Raising a lower bound with T1 and T2 operators, a few at a time: 6 electrons in 5 orbitals of dihydroxycarbene with its C–O3 bond stretched to 1.75 Å

Dihydroxycarbene (CH₂O₂, SMILES O[C]O, with its heavy atoms numbered from the left), with its C–O3 bond stretched from 1.29 to 1.75 Å. Bond lengths in Å: O1–C 1.29. We keep 6 electrons in 5 delocalized RHF/6-31G orbitals, named by their main parts, and freeze the other 18. Filled in the mean field: 1 = σ(C–O3) + sp(C), 2 = σ(C–O3) − sp(C), 3 = p(O3). Empty: 4 = π*(O1–C), 5 = σ*(C–O3).

Let a_p and b_p remove an up and a down electron from orbital p, and E_pq = a_p†a_q + b_p†b_q. Then H = Σ h_pq E_pq + ½ Σ (pq|rs) (E_pq E_rs − δ_qr E_ps) is defined by these rounded integrals, with h_pq = h_qp and (pq|rs) = (qp|rs) = (rs|pq). Any others are set to zero. That can drop small repulsion integrals, apart from their mean field, which we add to h. With that and the rounding, this H is only a model of the active space. Energies are in millihartree.
h11 = −3287, h22 = −2528, h33 = −2913, h44 = −2192, h55 = −2496, h12 = −245, h15 = 129, h25 = 281, h34 = −100
(11|11) = 632, (11|22) = 451, (11|33) = 539, (11|44) = 429, (11|55) = 555, (22|22) = 577, (22|33) = 335, (22|44) = 497, (22|55) = 494, (33|33) = 731, (33|44) = 296, (33|55) = 448, (44|44) = 569, (44|55) = 489, (55|55) = 578
(12|12) = 102, (13|13) = 43, (14|14) = 37, (15|15) = 127, (23|23) = 13, (24|24) = 61, (25|25) = 88, (34|34) = 27, (35|35) = 16, (45|45) = 26
(11|12) = 74, (11|15) = −22, (11|25) = −91, (11|34) = 21, (22|12) = −70, (22|15) = 32, (22|25) = 45, (22|34) = −23, (33|12) = 130, (33|15) = −125, (33|25) = −119, (33|34) = 90, (44|12) = −71, (44|15) = 87, (44|25) = 37, (44|34) = −43, (55|12) = 12, (55|15) = 29, (55|25) = −21
(12|15) = −80, (12|25) = −60, (12|34) = 37, (13|14) = −9, (13|23) = 20, (13|24) = 15, (13|35) = −19, (13|45) = −13, (14|23) = 6, (14|24) = −38, (14|35) = −7, (14|45) = 19, (15|25) = 42, (15|34) = −43, (23|24) = −5, (23|35) = −12, (23|45) = −3, (24|45) = −7, (25|34) = −28

E₀ is the lowest energy of this finite-basis H for 6 electrons with total spin 0. ⟨H⟩ is linear in the moments γ_pq = ⟨E_pq⟩ and Γ(pq|rs) = ⟨E_pq E_rs⟩ − δ_qr γ_ps, the spin-free one- and two-electron reduced density matrices (RDMs). As H is real, we can take the state to be real, with γ_pq = γ_qp and Γ(pq|rs) = Γ(rs|pq) = Γ(qp|sr). Minimizing ⟨H⟩ over all values of the moments that meet a chosen set of necessary conditions is a semidefinite program, and gives a lower bound (the variational 2-RDM method, or bootstrap).

Our operators are the excitations E_pq, the triplet excitations M_pq = √6 b_p†a_q, the singlet pairs S_pq = b_q a_p + b_p a_q, the triplet pairs T_pq = √6 a_q a_p, the hole pairs S† and T†, and c_p = √2 a_p and c†. The square roots only clear fractions. Averaging a state over all directions of its spin leaves γ and Γ unchanged, so we always do so, for trial states too. Then γ and Γ determine the averages of our operators' products, through ⟨a_p†a_q⟩ = γ_pq/2, ⟨a_p†b_r†b_s a_q⟩ = [2Γ(pq|rs) + Γ(ps|rq)]/6 and ⟨a_p†a_r†a_s a_q⟩ = [Γ(pq|rs) − Γ(ps|rq)]/6, and the same with a and b exchanged.

The N-representability conditions that we impose are:
- Sum rules, two for the number of electrons and one for the total spin: Σ γ_pp = 6, Σ_r Γ(pq|rr) = 5γ_pq and Σ_r Γ(pr|rq) = −γ_pq.
- The square O†O has ⟨O†O⟩ ≥ 0 for every real combination O of the operators in a chosen basis, so that their moment matrix ⟨A†B⟩ is positive semidefinite. It has a block for each type of operator, and the constant 1 counts as type E. Complete blocks give the P (S, T), Q (S†, T†) and G (E, M) conditions.

For a cubic operator O, the three-body terms cancel in the anticommutator {O†, O} = O†O + OO†, which we take as its square. So ⟨{O†, O}⟩ ≥ 0 is one more condition on the same moments (Erdahl). Cubic operators in the basis get blocks of their own, with entries ⟨{A†, B}⟩. The blocks Ec and Ma hold the products E_pq c_r (spin 1/2) and M_pq a_r (spin 3/2), and if complete they give the T2 condition. Sc and Ta hold S_pq c_r (spin 1/2) and T_pq a_r (spin 3/2), and give T1. Not all are independent, as S_pq c_r + S_qr c_p + S_rp c_q = 0.

This H is small enough to diagonalize, so we do that first. To make a trial state, we take the main kets of the exact lowest state, and optimize and round their amplitudes. This trial state, which we don't normalize, gives an upper bound. In its kets, pq creates the singlet pair a_p†b_q† + a_q†b_p†, and pp creates a_p†b_p†.
ψ = 1000|11 22 33⟩ − 108|11 33 44⟩ − 89|11 33 55⟩ − 76|22 33 55⟩ − 53|11 22 34⟩ − 48|12 33 44⟩ + 38|11 25 34⟩ + 35|12 33 55⟩ + 29|15 22 34⟩ − 28|11 22 44⟩ − 28|22 33 44⟩ + 17|15 22 33⟩ + 16|33 44 55⟩ + 13|12 34 55⟩ − 10|11 22 55⟩ + 7|11 25 44⟩ − 6|13 22 45⟩ + 6|15 22 44⟩ − 6|22 34 55⟩ − 4|15 33 44⟩ + 3|11 44 55⟩ − 3|25 33 44⟩ + 2|12 44 55⟩
Its energy is U ≈ −10573.968, and its correlation energy, counted from its first ket, is 42. The orbitals hold 1.97, 1.95, 1.98, 0.05 and 0.04 electrons, each rounded separately. By the gap we mean U minus the lower bound, and by a gain or loss a rise or fall of the lower bound. We also use E₀ to judge our progress and decide when to stop.

We start with every linear and quadratic operator in the basis. The bound is then −10575.494.

At each step we look for single operators or small groups that would rule out the current minimizer, and shortlist them, mainly by cheap estimates that use ψ. We try each candidate by solving again, and keep the one that raises the bound most per operator. Those that we show or work through are picked afterwards: the winner, and a sample that favours large gains and violations. Choices are made before rounding, and ties or very near ties are broken arbitrarily. Gains, losses and computed bounds follow from the rounded gaps, so a very small gain or loss shows as zero. Moments, matrix entries, weights and other diagnostics are each rounded from unrounded values, so they can disagree in the last digits, or show as zero when small. Numbers are computed in floating point unless they are called proved. Proved bounds are rounded outwards, and the windows between them come from the printed numbers, as do percentages. By the minimizer we mean the optimal moments, taken near their analytic centre if they aren't unique.

The dual solution is a certificate: it writes ⟨H⟩ as the bound plus nonnegative terms, such as weighted squares. A term's slack is its value in ψ, so the slacks add up to the gap and show where the bound, or ψ, falls short. In a tight certificate, an operator's square can therefore have a large weight only if the operator nearly annihilates ψ. A certificate's split into squares isn't unique, so squares that we quote in different places can come from different splits.

Step 1. The gap is 1.526. We try 26 candidates, and show 7.
Slack in each block or other part of the certificate, leaving out any that rounds to zero: E 0.58, M 0.27, S 0.12, S† 0.40, T† 0.16.
Gains from some candidates: E11c4, E14c1, E14c2, E31c2 and E41c5 → 0.003; M14a5 and M43a4 → 0.002; M43a4 → 0.000; S11c5, S12c5 and S15c2 → 0.039; S11c5, S12c5, S15c2 and S44c5 → 0.149; S11c5, S12c5 and S44c5 → 0.047; S11c5, S15c2, S22c5, S44c2 and S44c5 → 0.196.
A larger group can help where its members can't. So when progress is slow, we may also add many of a block's operators at once, and repeatedly drop those that the certificate needs least. Of the groups along the way that are small enough for one step (never over 14) and keep over 15% of the gain that the pruning starts with, we take the one that gains most per operator. Blocks that are hardly violated or lack fewer than four operators are left out. A dash means that the operators added gain too little to be worth pruning, or that pruning left no such group. In block Ec the pruning starts from only 64 of the missing operators.
block | lowest eigenvalue if complete | missing operators | gain from all | group left by pruning | its gain | per operator
Ec | −0.024 | 125 | 1.491 | E11c5, E12c5, E15c1, E21c5, E25c2, E34c1, E44c5, E51c2, E52c1, E52c2, E52c5, E55c5 | 0.400 | 0.033
Ma | −0.033 | 50 | 1.197 | M11a4, M12a4, M13a5, M21a4, M22a4, M23a5, M41a2, M41a5, M42a5, M43a4, M51a4, M52a3, M52a4, M54a5 | 0.775 | 0.055
Sc | −0.037 | 50 | 0.992 | S11c2, S11c5, S15c2, S22c1, S22c5, S25c1, S33c1, S44c1, S44c2, S44c5, S45c3, S55c1, S55c2 | 0.456 | 0.035
We keep M11a4, M12a4, M13a5, M21a4, M22a4, M23a5, M41a2, M41a5, M42a5, M43a4, M51a4, M52a3, M52a4 and M54a5.

If a square averages to −v at the minimizer, forcing it up to zero should raise the bound by about kv²/2, where k is its stiffness. A new operator often gains more than that, since it allows other squares too. One extra solve gives the stiffness of every square: 1/k = gᵀ(∇²Φ)⁻¹g, where g is the gradient of that average with respect to the independent moments, and Φ = −μ Σ log det is the interior-point solver's barrier, summed over the blocks and scalar inequalities, at the central path's point with μ = gap/200.

Step 2. The gap is 0.751. We try 22 candidates, and show 8.
Terms with most slack, taking at most one from each block: the square of E15 + 0.65 E25 + 0.62 E44 − 1.86 + … with weight 199 has 0.20; the square of M11a4 − 0.72 M22a4 + 0.68 M23a5 + 0.51 M52a4 + … with weight 37 has 0.13; the square of S11† + 0.86 S22† − 0.48 S12† + 0.33 S33† + … with weight 66 has 0.07.
The minimizer has γ55 = 0.0446 (0.0431 in ψ) and Γ(25|25) = −0.178 (−0.170 in ψ; coefficient 88 in ⟨H⟩, counting every term with this moment). For A = S55c1, B = S55c2 and C = S22c1,
⟨{A†, A}⟩ = 8 − 4γ11 − 8γ55 + 4Γ(11|55) + 4Γ(55|55) = 0.0965
⟨{A†, B}⟩ = −4γ12 + 4Γ(12|55) = −0.0920, ⟨{B†, B}⟩ = 8 − 4γ22 − 8γ55 + 4Γ(22|55) + 4Γ(55|55) = 0.1645
⟨{A†, C}⟩ = 4Γ(25|25) = −0.7110, ⟨{B†, C}⟩ = −4Γ(15|25) = 0.230, ⟨{C†, C}⟩ = 8 − 4γ11 − 8γ22 + 4Γ(11|22) + 4Γ(22|22) = 7.67
So O = A + 0.45B + 0.08C has ⟨{O†, O}⟩ = −0.0011, against 0.0033 in ψ.
Adding S22c1, S55c1 and S55c2 would give the enlarged matrix the lowest eigenvalue −0.00088, whose eigenvector's square has stiffness 4100, which suggests a gain of 0.002. They gain 0.002, though none of them helps alone.
Other candidates:
add | lowest eigenvector of the enlarged matrix | eigenvalue −v | eigenvector's square in ψ | k | kv²/2 | gain
M12a3 | 0.5 M52a4 − 0.4 M54a5 + 0.4 M12a4 − 0.3 M12a3 + … | −0.0028 | 0.0012 | 8500 | 0.033 | 0.063
M14a5, M22a3 | 0.6 M41a5 + 0.5 M42a5 + 0.4 M51a4 + 0.3 M22a3 + … | −0.0031 | 0.0011 | 5400 | 0.026 | 0.066
M14a5, M31a5, M32a5 | 0.5 M41a5 − 0.5 M31a5 + 0.5 M42a5 + 0.2 M51a4 + … | −0.0040 | 0.0013 | 3800 | 0.030 | 0.113
M31a5 | 0.5 M22a4 + 0.4 M54a5 − 0.3 M31a5 − 0.3 M21a4 + … | −0.0020 | 0.0016 | 11000 | 0.022 | 0.059
M32a5 | 0.5 M22a4 + 0.5 M54a5 − 0.4 M11a4 + 0.2 M32a5 + … | −0.0022 | 0.0022 | 7300 | 0.018 | 0.067
M51a3 | 0.5 M41a5 + 0.5 M13a5 + 0.4 M42a5 + 0.05 M51a3 + … | −0.0019 | 0.0013 | 7800 | 0.014 | 0.027
M53a5 | 0.8 M43a4 − 0.2 M52a4 + 0.2 M53a5 + 0.2 M12a4 + … | −0.00055 | 0.00052 | 28000 | 0.004 | 0.010
We keep M32a5, which takes two electrons from σ(C–O3) − sp(C) and σ*(C–O3) and puts one into p(O3). Since M32a5 puts an electron into the nearly full p(O3), and its adjoint puts an electron into the nearly full σ(C–O3) − sp(C), both nearly annihilate ψ, and its square averages to only 0.089 there.

Step 3. The gap is 0.684. We try 19 candidates, and show 7.
The minimizer has Γ(44|44) = 0.0360 (0.0349 in ψ) and Γ(33|44) = 0.0840 (0.0816 in ψ). For A = M43a4, B = M53a5, C = M52a4 and D = M52a3,
⟨{A†, A}⟩ = 3γ44 − Γ(33|44) − 2Γ(34|43) − 3Γ(44|44) = 0.000750
⟨{A†, B}⟩ = −Γ(44|55) − 2Γ(45|54) = −0.00408, ⟨{B†, B}⟩ = 3γ55 − Γ(33|55) − 2Γ(35|53) − 3Γ(55|55) = 0.0341
⟨{A†, C}⟩ = −2Γ(23|45) − Γ(25|43) = −0.00013, ⟨{B†, C}⟩ = Γ(23|45) − Γ(25|43) = 0.0330, ⟨{C†, C}⟩ = 3γ55 + Γ(22|44) − 2Γ(22|55) − Γ(24|42) − Γ(25|52) − 2Γ(44|55) − Γ(45|54) = 0.100
⟨{A†, D}⟩ = 2Γ(24|45) + Γ(25|44) = 0.0014, ⟨{B†, D}⟩ = Γ(23|35) − Γ(25|33) + 3Γ(25|55) = 0.041, ⟨{C†, D}⟩ = Γ(22|34) − Γ(23|42) − 2Γ(34|55) − Γ(35|54) = −0.310, ⟨{D†, D}⟩ = 3γ55 + Γ(22|33) − 2Γ(22|55) − Γ(23|32) − Γ(25|52) − 2Γ(33|55) − Γ(35|53) = 5.74
So O = A + 0.2B − 0.09C − 0.007D has ⟨{O†, O}⟩ = −0.00012, against 0.00046 in ψ.
Adding M53a5 would give eigenvalue −0.0010 and stiffness 8200, so we expect 0.004. It gains 0.009.
Other candidates:
add | eigenvector | −v | in ψ | k | kv²/2 | gain
M11a3 | 0.5 M41a5 + 0.3 M51a4 + 0.3 M22a4 − 0.3 M11a3 + … | −0.0013 | 0.0014 | 16000 | 0.014 | 0.036
M12a3 | 0.5 M52a4 + 0.4 M23a5 − 0.3 M12a3 + 0.3 M12a4 + … | −0.0035 | 0.0014 | 8300 | 0.051 | 0.078
M14a5 | 0.6 M41a5 + 0.6 M42a5 + 0.3 M52a4 + 0.05 M14a5 + … | −0.0028 | 0.0016 | 5500 | 0.022 | 0.030
M14a5, M21a3, M31a5 | 0.6 M41a5 + 0.5 M42a5 − 0.4 M31a5 + 0.3 M52a4 + … | −0.0045 | 0.0011 | 6000 | 0.061 | 0.111
M31a5 | 0.6 M31a5 − 0.4 M41a5 − 0.4 M42a5 − 0.3 M22a4 + … | −0.00062 | 0.0018 | 11000 | 0.002 | 0.007
S22c1, S55c1, S55c2 | 0.9 S55c1 + 0.4 S55c2 + 0.07 S22c1 | −0.00084 | 0.0027 | 4600 | 0.002 | 0.002
We keep M12a3, which takes two electrons from σ(C–O3) − sp(C) and p(O3) and puts one into σ(C–O3) + sp(C). Since M12a3 puts an electron into the nearly full σ(C–O3) + sp(C), and its adjoint puts an electron into the nearly full p(O3), both nearly annihilate ψ, and its square averages to only 0.053 there. The new certificate has M12a3 in the square of M54a5 − 0.81 M43a4 − 0.65 M52a4 − 0.5 M12a4 + 0.43 M12a3 + …, with weight 21, and its cross terms with M12a3 supply 18 of the coefficient 42 of Γ(11|34) in ⟨H⟩.

Step 4. The gap is 0.606. We try 22 candidates, and show 8.
Slack by part: E 0.24, M 0.02, S 0.04, S† 0.10, T† 0.03, Ma 0.18.
The minimizer has Γ(33|44) = 0.0833 (0.0816 in ψ) and Γ(34|43) = −0.0168 (−0.0177 in ψ; coefficient 27 in ⟨H⟩). For A = M44a5, B = M33a5 and C = M42a3,
⟨{A†, A}⟩ = 3γ44 − 3Γ(44|44) − Γ(44|55) − 2Γ(45|54) = 0.04648
⟨{A†, B}⟩ = −Γ(33|44) − 2Γ(34|43) = −0.04963, ⟨{B†, B}⟩ = 3γ33 − 3Γ(33|33) − Γ(33|55) − 2Γ(35|53) = 0.0522
⟨{A†, C}⟩ = Γ(24|35) − Γ(25|34) = −0.23, ⟨{B†, C}⟩ = Γ(24|35) + 2Γ(25|34) = 0.22, ⟨{C†, C}⟩ = 3γ44 + Γ(22|33) − 2Γ(22|44) − Γ(23|32) − Γ(24|42) − 2Γ(33|44) − Γ(34|43) = 5.74
So O = A + 0.9B + 0.004C has ⟨{O†, O}⟩ = −0.00074, against 0.00034 in ψ.
Adding M33a5, M42a3 and M44a5 would give eigenvalue −0.00041 and stiffness 26000, so we expect 0.002. They gain 0.003, though none of them helps alone.
Other candidates:
add | eigenvector | −v | in ψ | k | kv²/2 | gain
M14a5 | 0.6 M41a5 + 0.6 M42a5 + 0.3 M51a4 + 0.04 M14a5 + … | −0.0017 | 0.0011 | 10000 | 0.014 | 0.026
M14a5, M31a5 | 0.5 M41a5 + 0.5 M42a5 − 0.5 M31a5 + 0.2 M52a4 + … | −0.0027 | 0.00088 | 6800 | 0.025 | 0.053
M21a3 | 0.6 M52a4 + 0.5 M23a5 − 0.4 M12a3 − 0.1 M21a3 + … | −0.00082 | 0.00058 | 39000 | 0.013 | 0.024
M22a3 | 0.6 M52a4 + 0.5 M23a5 − 0.3 M22a3 − 0.3 M43a4 + … | −0.0015 | 0.00066 | 14000 | 0.016 | 0.045
M22a3, M31a5, M51a3 | 0.5 M41a5 − 0.4 M31a5 + 0.4 M42a5 + 0.3 M13a5 + … | −0.0035 | 0.0010 | 5700 | 0.035 | 0.114
M31a5, M51a3 | 0.5 M41a5 − 0.5 M31a5 + 0.4 M42a5 + 0.4 M13a5 + … | −0.0030 | 0.0010 | 7700 | 0.035 | 0.082
M51a3 | 0.5 M41a5 + 0.5 M13a5 + 0.4 M42a5 + 0.04 M51a3 + … | −0.0019 | 0.0011 | 10000 | 0.018 | 0.045
We keep M22a3, which takes two electrons from σ(C–O3) − sp(C) and p(O3) and puts one into σ(C–O3) − sp(C).

Step 5. The gap is 0.561. We try 22 candidates, and show 9.
Terms with most slack: the square of E15 + 0.6 E44 + 0.59 E25 − 1.84 + … with weight 213 has 0.18; the square of M11a4 + 0.49 M23a5 + 0.41 M52a4 − 0.4 M22a4 + … with weight 53 has 0.08.
The minimizer has γ55 = 0.0445 (0.0431 in ψ) and Γ(25|25) = −0.179 (−0.170 in ψ; coefficient 88 in ⟨H⟩). For A = S55c1, B = S55c2 and C = S22c1,
⟨{A†, A}⟩ = 8 − 4γ11 − 8γ55 + 4Γ(11|55) + 4Γ(55|55) = 0.09990
⟨{A†, B}⟩ = −4γ12 + 4Γ(12|55) = −0.09532, ⟨{B†, B}⟩ = 8 − 4γ22 − 8γ55 + 4Γ(22|55) + 4Γ(55|55) = 0.1645
⟨{A†, C}⟩ = 4Γ(25|25) = −0.7155, ⟨{B†, C}⟩ = −4Γ(15|25) = 0.241, ⟨{C†, C}⟩ = 8 − 4γ11 − 8γ22 + 4Γ(11|22) + 4Γ(22|22) = 7.67
So O = A + 0.46B + 0.08C has ⟨{O†, O}⟩ = −0.00064, against 0.0033 in ψ.
Adding S22c1, S55c1 and S55c2 would give eigenvalue −0.00054 and stiffness 5400, so we expect 0.001. They gain 0.001.
Other candidates:
add | eigenvector | −v | in ψ | k | kv²/2 | gain
M14a5 | 0.6 M41a5 + 0.5 M42a5 + 0.4 M51a4 + 0.05 M14a5 + … | −0.0019 | 0.00049 | 7700 | 0.014 | 0.019
M14a5, M31a5 | 0.5 M41a5 − 0.5 M31a5 + 0.5 M42a5 + 0.3 M51a4 + … | −0.0032 | 0.00053 | 5700 | 0.029 | 0.047
M14a5, M31a5, M51a3 | 0.6 M41a5 − 0.5 M31a5 + 0.5 M42a5 + 0.3 M51a4 + … | −0.0039 | 0.00060 | 5000 | 0.038 | 0.079
M21a3 | 0.5 M43a4 + 0.4 M54a5 + 0.4 M22a3 − 0.2 M21a3 + … | −0.00037 | 0.00060 | 28000 | 0.002 | 0.008
M31a2 | 0.5 M31a2 + 0.5 M22a4 − 0.4 M11a4 + 0.3 M42a5 + … | −0.00037 | 0.00042 | 10000 | 0.001 | 0.002
M31a5 | 0.7 M31a5 − 0.4 M41a5 − 0.3 M42a5 + 0.3 M32a5 + … | −0.0018 | 0.0011 | 9900 | 0.016 | 0.024
M51a3 | 0.5 M41a5 + 0.4 M21a4 + 0.4 M13a5 + 0.05 M51a3 + … | −0.0018 | 0.00088 | 8300 | 0.013 | 0.036
M53a5 | 0.6 M43a4 + 0.4 M21a4 − 0.3 M54a5 + 0.2 M53a5 + … | −0.00040 | 0.00035 | 48000 | 0.004 | 0.014
We keep M51a3, which takes two electrons from σ(C–O3) + sp(C) and p(O3) and puts one into σ*(C–O3).

Step 6. The gap is 0.525. We try 19 candidates, and show 8.
The minimizer has Γ(25|25) = −0.179 (−0.170 in ψ; coefficient 88 in ⟨H⟩). For A = M21a5, B = M11a5 and C = M51a2,
⟨{A†, A}⟩ = 3γ22 − 2Γ(11|22) + Γ(11|55) − Γ(12|21) − Γ(15|51) − 2Γ(22|55) − Γ(25|52) = 0.0533
⟨{A†, B}⟩ = 3γ12 − 3Γ(11|12) − 2Γ(12|55) − Γ(15|52) = 0.0260, ⟨{B†, B}⟩ = 3γ11 − 3Γ(11|11) − Γ(11|55) − 2Γ(15|51) = 0.0226
⟨{A†, C}⟩ = −3Γ(25|25) = 0.537, ⟨{B†, C}⟩ = −3Γ(15|25) = 0.183, ⟨{C†, C}⟩ = 3γ55 + Γ(11|22) − 2Γ(11|55) − Γ(12|21) − Γ(15|51) − 2Γ(22|55) − Γ(25|52) = 5.74
So O = A − 0.5B − 0.08C has ⟨{O†, O}⟩ = −0.0016, against 0.00084 in ψ.
Adding M11a5, M21a5 and M51a2 would give eigenvalue −0.0014 and stiffness 9700, so we expect 0.010. They gain 0.014, though none of them helps alone.
Other candidates:
add | eigenvector | −v | in ψ | k | kv²/2 | gain
M11a3 | 0.5 M41a5 + 0.4 M42a5 + 0.3 M11a4 − 0.3 M11a3 + … | −0.00046 | 0.0012 | 12000 | 0.001 | 0.002
M12a5, M21a5, M51a2 | M21a5 + 0.2 M12a5 − 0.07 M51a2 | −0.0014 | 0.00037 | 8800 | 0.009 | 0.012
M13a4, M23a4, M31a4 | 0.9 M13a4 + 0.4 M23a4 + 0.1 M31a4 | −0.00060 | 0.0016 | 7100 | 0.001 | 0.002
M14a5 | 0.6 M41a5 + 0.5 M42a5 + 0.4 M51a4 + 0.04 M14a5 + … | −0.0015 | 0.00067 | 9100 | 0.010 | 0.017
M24a5 | 0.5 M22a4 + 0.4 M23a5 − 0.4 M11a4 − 0.04 M24a5 + … | −0.00030 | 0.0014 | 25000 | 0.001 | 0.003
M31a5 | 0.7 M31a5 − 0.4 M41a5 − 0.4 M42a5 + 0.3 M32a5 + … | −0.0027 | 0.00086 | 8100 | 0.030 | 0.033
S22c1, S55c1, S55c2 | 0.9 S55c1 + 0.4 S55c2 + 0.07 S22c1 | −0.00051 | 0.0026 | 5900 | 0.001 | 0.001
We keep M31a5, which takes two electrons from σ(C–O3) + sp(C) and σ*(C–O3) and puts one into p(O3).

Step 7. The gap is 0.492. We try 13 candidates, and show 5.
Gains from some candidates: M11a2, M21a2 and M21a5 → 0.004; M11a3 → 0.005; M11a5, M21a5 and M51a2 → 0.014; M14a5 → 0.010; M21a3 → 0.009.
We again add many operators at once and prune them. In block Ec the pruning starts from only 64 of the missing operators.
block | lowest eigenvalue if complete | missing operators | gain from all | group left by pruning | its gain | per operator
Ec | −0.0024 | 125 | 0.457 | – | – | –
Ma | −0.0027 | 31 | 0.163 | M11a5, M21a3, M21a5, M24a5, M51a2 | 0.041 | 0.0082
Sc | −0.0023 | 50 | 0.095 | S11c2, S22c1, S33c1, S33c2, S34c1, S44c1, S44c2, S45c3, S55c1, S55c2 | 0.015 | 0.0015
We keep M14a5, which takes two electrons from π*(O1–C) and σ*(C–O3) and puts one into σ(C–O3) + sp(C).

Step 8. The gap is 0.482. We try 14 candidates, and show 7.
Gains from some candidates: M11a5, M21a5 and M51a2 → 0.018; M12a5, M21a5 and M51a2 → 0.014; M21a3 → 0.004; M21a5, M51a5 and M52a5 → 0.001; M24a5 → 0.003; M31a2 → 0.005; M53a5 → 0.002.
We again add many operators at once and prune them. In block Ec the pruning starts from only 64 of the missing operators.
block | lowest eigenvalue if complete | missing operators | gain from all | group left by pruning | its gain | per operator
Ec | −0.0023 | 125 | 0.447 | – | – | –
Ma | −0.0028 | 30 | 0.153 | M11a5, M21a5, M24a5, M51a2 | 0.031 | 0.0078
Sc | −0.0022 | 50 | 0.091 | – | – | –
We keep M11a5, M21a5, M24a5 and M51a2.

Step 9. The gap is 0.451. We try 31 candidates, and show 5.
Slack by part: E 0.226, M 0.007, S 0.032, S† 0.063, T† 0.010, Ma 0.113.
Gains from some candidates: M12a5, M32a4 and M52a5 → 0.013; M31a2 → 0.008; M21a3 → 0.008; M51a5 → 0.005; M52a5 → 0.007.
We again add many operators at once and prune them. In block Ec the pruning starts from only 64 of the missing operators.
block | lowest eigenvalue if complete | missing operators | gain from all | group left by pruning | its gain | per operator
Ec | −0.0020 | 125 | 0.416 | – | – | –
Ma | −0.0016 | 26 | 0.122 | M11a2, M13a4, M21a2, M21a3, M23a4, M31a2, M31a3, M31a4, M32a4, M34a5, M41a3, M42a3, M43a5, M44a5 | 0.099 | 0.0071
Sc | −0.0020 | 50 | 0.073 | – | – | –
We keep M31a2, which takes two electrons from σ(C–O3) + sp(C) and σ(C–O3) − sp(C) and puts one into p(O3).

Step 10. The gap is 0.443. We try 28 candidates, and show 10.
The minimizer has Γ(12|51) = 0.022 (0.014 in ψ; coefficient −160 in ⟨H⟩) and Γ(25|25) = −0.176 (−0.170 in ψ; coefficient 88 in ⟨H⟩). For A = M21a5, B = M11a5, C = M52a5 and D = M51a2,
⟨{A†, A}⟩ = 3γ22 − 2Γ(11|22) + Γ(11|55) − Γ(12|21) − Γ(15|51) − 2Γ(22|55) − Γ(25|52) = 0.05277
⟨{A†, B}⟩ = 3γ12 − 3Γ(11|12) − 2Γ(12|55) − Γ(15|52) = 0.02543, ⟨{B†, B}⟩ = 3γ11 − 3Γ(11|11) − Γ(11|55) − 2Γ(15|51) = 0.02174
⟨{A†, C}⟩ = −3Γ(12|52) = −0.00879, ⟨{B†, C}⟩ = −Γ(11|25) − 2Γ(12|51) = −0.0092, ⟨{C†, C}⟩ = 3γ55 − Γ(22|55) − 2Γ(25|52) − 3Γ(55|55) = 0.0134
⟨{A†, D}⟩ = −3Γ(25|25) = 0.5276, ⟨{B†, D}⟩ = −3Γ(15|25) = 0.1879, ⟨{C†, D}⟩ = Γ(12|25) − Γ(15|22) + 3Γ(15|55) = −0.080, ⟨{D†, D}⟩ = 3γ55 + Γ(11|22) − 2Γ(11|55) − Γ(12|21) − Γ(15|51) − 2Γ(22|55) − Γ(25|52) = 5.740
So O = A − 0.6B − 0.2C − 0.075D has ⟨{O†, O}⟩ = −0.00042, against 0.00053 in ψ.
Adding M52a5 would give eigenvalue −0.00030 and stiffness 76000, so we expect 0.003. It gains 0.006.
Other candidates:
add | eigenvector | −v | in ψ | k | kv²/2 | gain
M11a2, M31a4, M32a4 | 0.8 M21a5 − 0.5 M11a5 − 0.2 M11a2 + 0.1 M32a4 + … | −0.00071 | 0.00019 | 64000 | 0.016 | 0.018
M11a3 | 0.6 M41a5 + 0.4 M42a5 + 0.4 M23a5 − 0.3 M11a3 + … | −0.00052 | 0.00071 | 42000 | 0.006 | 0.008
M12a5, M32a4 | M21a5 + 0.2 M12a5 − 0.1 M11a5 − 0.07 M51a2 + … | −0.00049 | 0.00013 | 35000 | 0.004 | 0.009
M21a3 | 0.5 M22a3 − 0.3 M52a4 − 0.3 M12a3 − 0.3 M21a3 + … | −0.00046 | 0.00029 | 32000 | 0.003 | 0.009
M23a4 | 0.9 M21a5 − 0.5 M11a5 − 0.07 M51a2 − 0.022 M23a4 | −0.000038 | 0.00041 | 230000 | <0.001 | 0.001
M31a4 | 0.9 M21a5 − 0.5 M11a5 − 0.07 M51a2 − 0.03 M31a4 | −0.000030 | 0.00043 | 230000 | <0.001 | 0.001
M32a4, M41a4, M44a5 | 0.9 M21a5 − 0.5 M11a5 + 0.08 M32a4 − 0.07 M51a2 + … | −0.00032 | 0.00035 | 160000 | 0.008 | 0.009
M41a4 | 0.9 M21a5 − 0.5 M11a5 − 0.07 M51a2 + 0.04 M41a4 | −0.000080 | 0.00041 | 210000 | 0.001 | 0.002
M53a5 | 0.6 M41a5 + 0.4 M42a5 + 0.4 M23a5 − 0.3 M53a5 + … | −0.00046 | 0.00069 | 58000 | 0.006 | 0.008
We keep M21a3, which takes two electrons from σ(C–O3) + sp(C) and p(O3) and puts one into σ(C–O3) − sp(C).

Step 11. The gap is 0.434. We try 26 candidates, and show 7.
(a) The minimizer has Γ(25|25) = −0.176 (−0.170 in ψ; coefficient 88 in ⟨H⟩). For A = M21a5, B = M12a5 and C = M51a2,
⟨{A†, A}⟩ = 3γ22 − 2Γ(11|22) + Γ(11|55) − Γ(12|21) − Γ(15|51) − 2Γ(22|55) − Γ(25|52) = 0.05266
⟨{A†, B}⟩ = −3Γ(12|12) = −0.05812, ⟨{B†, B}⟩ = 3γ11 − 2Γ(11|22) − 2Γ(11|55) − Γ(12|21) − Γ(15|51) + Γ(22|55) − Γ(25|52) = 0.1026
⟨{A†, C}⟩ = −3Γ(25|25) = 0.5275, ⟨{B†, C}⟩ = 3Γ(15|15) = −0.4439, ⟨{C†, C}⟩ = 3γ55 + Γ(11|22) − 2Γ(11|55) − Γ(12|21) − Γ(15|51) − 2Γ(22|55) − Γ(25|52) = 5.739
So O = A + 0.25B − 0.07C has ⟨{O†, O}⟩ = −0.00018, against 0.00028 in ψ.
Adding M12a5 would give eigenvalue −0.00026 and stiffness 53000, so we expect 0.002. It gains 0.004.
(b) The minimizer has Γ(12|51) = 0.022 (0.014 in ψ; coefficient −160 in ⟨H⟩) and Γ(25|25) = −0.176 (−0.170 in ψ; coefficient 88 in ⟨H⟩). For A = M21a5, B = M11a5, C = M11a2 and D = M51a2,
⟨{A†, A}⟩ = 3γ22 − 2Γ(11|22) + Γ(11|55) − Γ(12|21) − Γ(15|51) − 2Γ(22|55) − Γ(25|52) = 0.05266
⟨{A†, B}⟩ = 3γ12 − 3Γ(11|12) − 2Γ(12|55) − Γ(15|52) = 0.02536, ⟨{B†, B}⟩ = 3γ11 − 3Γ(11|11) − Γ(11|55) − 2Γ(15|51) = 0.0217
⟨{A†, C}⟩ = −3Γ(12|52) = −0.00858, ⟨{B†, C}⟩ = −Γ(11|25) − 2Γ(12|51) = −0.0092, ⟨{C†, C}⟩ = 3γ11 − 3Γ(11|11) − Γ(11|22) − 2Γ(12|21) = 0.0135
⟨{A†, D}⟩ = −3Γ(25|25) = 0.5275, ⟨{B†, D}⟩ = −3Γ(15|25) = 0.1884, ⟨{C†, D}⟩ = 3γ15 − 3Γ(11|15) − Γ(12|25) − 2Γ(15|22) = −0.080, ⟨{D†, D}⟩ = 3γ55 + Γ(11|22) − 2Γ(11|55) − Γ(12|21) − Γ(15|51) − 2Γ(22|55) − Γ(25|52) = 5.739
So O = A − 0.6B − 0.2C − 0.075D has ⟨{O†, O}⟩ = −0.00048, against 0.00053 in ψ.
Adding M11a2 would give eigenvalue −0.00035 and stiffness 82000, so we expect 0.005. It gains 0.007.
Gains from other candidates: M11a2, M23a4 and M42a3 → 0.014; M11a2, M51a5 and M52a5 → 0.008; M21a2 → 0.006; M31a4 → 0.000; M52a5 → 0.007.
We keep M11a2, which takes two electrons from σ(C–O3) + sp(C) and σ(C–O3) − sp(C) and puts one into σ(C–O3) + sp(C).

Step 12. The gap is 0.427. We try 29 candidates, and show 6.
Gains from some candidates: M11a3 → 0.005; M12a5 and M21a2 → 0.004; M31a3 → 0.003; M31a4 and M32a4 → 0.013; M32a4 → 0.004; M53a5 → 0.005.
We again add many operators at once and prune them. In block Ec the pruning starts from only 64 of the missing operators.
block | lowest eigenvalue if complete | missing operators | gain from all | group left by pruning | its gain | per operator
Ec | −0.0019 | 125 | 0.392 | – | – | –
Ma | −0.0014 | 23 | 0.098 | M13a4, M21a2, M23a4, M31a3, M31a4, M32a4, M34a5, M41a3, M42a3, M43a5, M44a5 | 0.075 | 0.0068
Sc | −0.0015 | 50 | 0.060 | – | – | –
We keep M13a4, M21a2, M23a4, M31a3, M31a4, M32a4, M34a5, M41a3, M42a3, M43a5 and M44a5.

With 38 operators added, the bound is −10574.320 and the gap is 0.352. We stop here, after trying two more steps and undoing them, because they gain little per operator. The first one's best candidate, M12a5, M51a5, M52a5 and M53a4, found by adding many operators at once and pruning them, would gain 0.017, which is only 0.0043 per operator.

To judge what completing one block would gain, we can add up kv²/2 over the negative eigenvectors that it would have at the last minimizer:
block | lowest eigenvalue | Σ kv²/2 | gain
Ec | −0.0015 | 0.23 | 0.317
Ma | −0.00047 | 0.011 | 0.023
Sc | −0.00088 | 0.013 | 0.030
Ta | 0 | 0 | 0.000
Completing every cubic block would leave a gap of 0.035.

A cheaper search takes the candidate with the highest score per operator at each step, without trying the others. Let −v be the lowest eigenvalue that the candidate's block would have at the minimizer, and s the average in ψ of that eigenvector's square. To offset the factors √6, we divide the violations in blocks Ma and Ta by 1.5 before comparing them. From the same start, each score picks up to 14 operators, and stops sooner if it finds no candidate that fits. These are its picks, and the gap after each:
By the violation v: S12c5, S44c1, S44c2 and S55c2 → 1.512; S11c2 → 1.479; S11c5 → 1.412; S15c2 → 1.371; S44c5 → 1.262; S34c2 → 1.210; S22c5 → 1.155; S35c4 → 1.129; M43a4 → 1.080; S22c1 and S55c1 → 1.040.
By the relative violation v/(v + s): M43a4 → 1.526; M33a4 → 1.522; M14a5 → 1.519; M54a5 → 1.517; M23a5 → 1.510; M42a5 → 1.493; M41a5 and M51a4 → 1.443; M22a4 → 1.349; M22a3 → 1.288; M12a4 → 1.200; M41a2 → 1.101; M13a5 → 0.997; M21a4 → 0.914.
By their product v²/(v + s): M21a5, M51a5 and M52a5 → 1.456; S22c5, S44c1, S44c2 and S55c2 → 1.402; S11c2 → 1.340; S22c1 and S55c1 → 1.241; S34c5 → 1.213; M11a2 → 1.143; S33c1 → 1.073; S34c2 → 1.048.
By the estimate kv²/2, capped at gap × v/(v + s): M11a5, M21a2, M21a5 and M52a5 → 1.312; M11a2 → 1.246; M51a2 → 1.183; M22a3, M41a5, M42a5 and M51a4 → 1.149; M14a5 → 1.098; M51a3 → 1.060; M43a4 → 0.984; M22a4 → 0.921.
The search above, which also added many operators at once and pruned them, left 0.751 after 14 operators.

The sum-of-squares certificate for the conditions that we chose, rounded to rational numbers and verified in exact arithmetic, proves E₀ ≥ −10574.320. These are some of its main squares:
weight | operator | slack
208 | E15 + 0.64 E25 + 0.62 E44 − 2.02 + … | 0.186
49 | M21a5 − 0.62 M11a5 + 0.26 M44a5 + 0.24 M32a4 + … | 0.010
38 | M54a5 − 0.68 M21a4 − 0.59 M13a5 − 0.57 M22a4 + … | 0.014
27 | M23a4 − 0.85 M13a4 + 0.29 M32a4 − 0.2 M31a4 + … | 0.006
20 | M22a3 − 0.87 M52a4 + 0.66 M51a4 + 0.46 M22a4 + … | 0.018
11 | M22a4 − 0.79 M11a4 + 0.59 M13a5 − 0.43 M52a4 + … | 0.020

With the trial state, we have proved −10574.320 ≤ E₀ ≤ −10573.968, a window of 0.352, or 0.84% of ψ's correlation energy. Our earlier diagonalization gave E₀ ≈ −10573.993, so the lower bound is off by 0.327 and the upper by 0.025.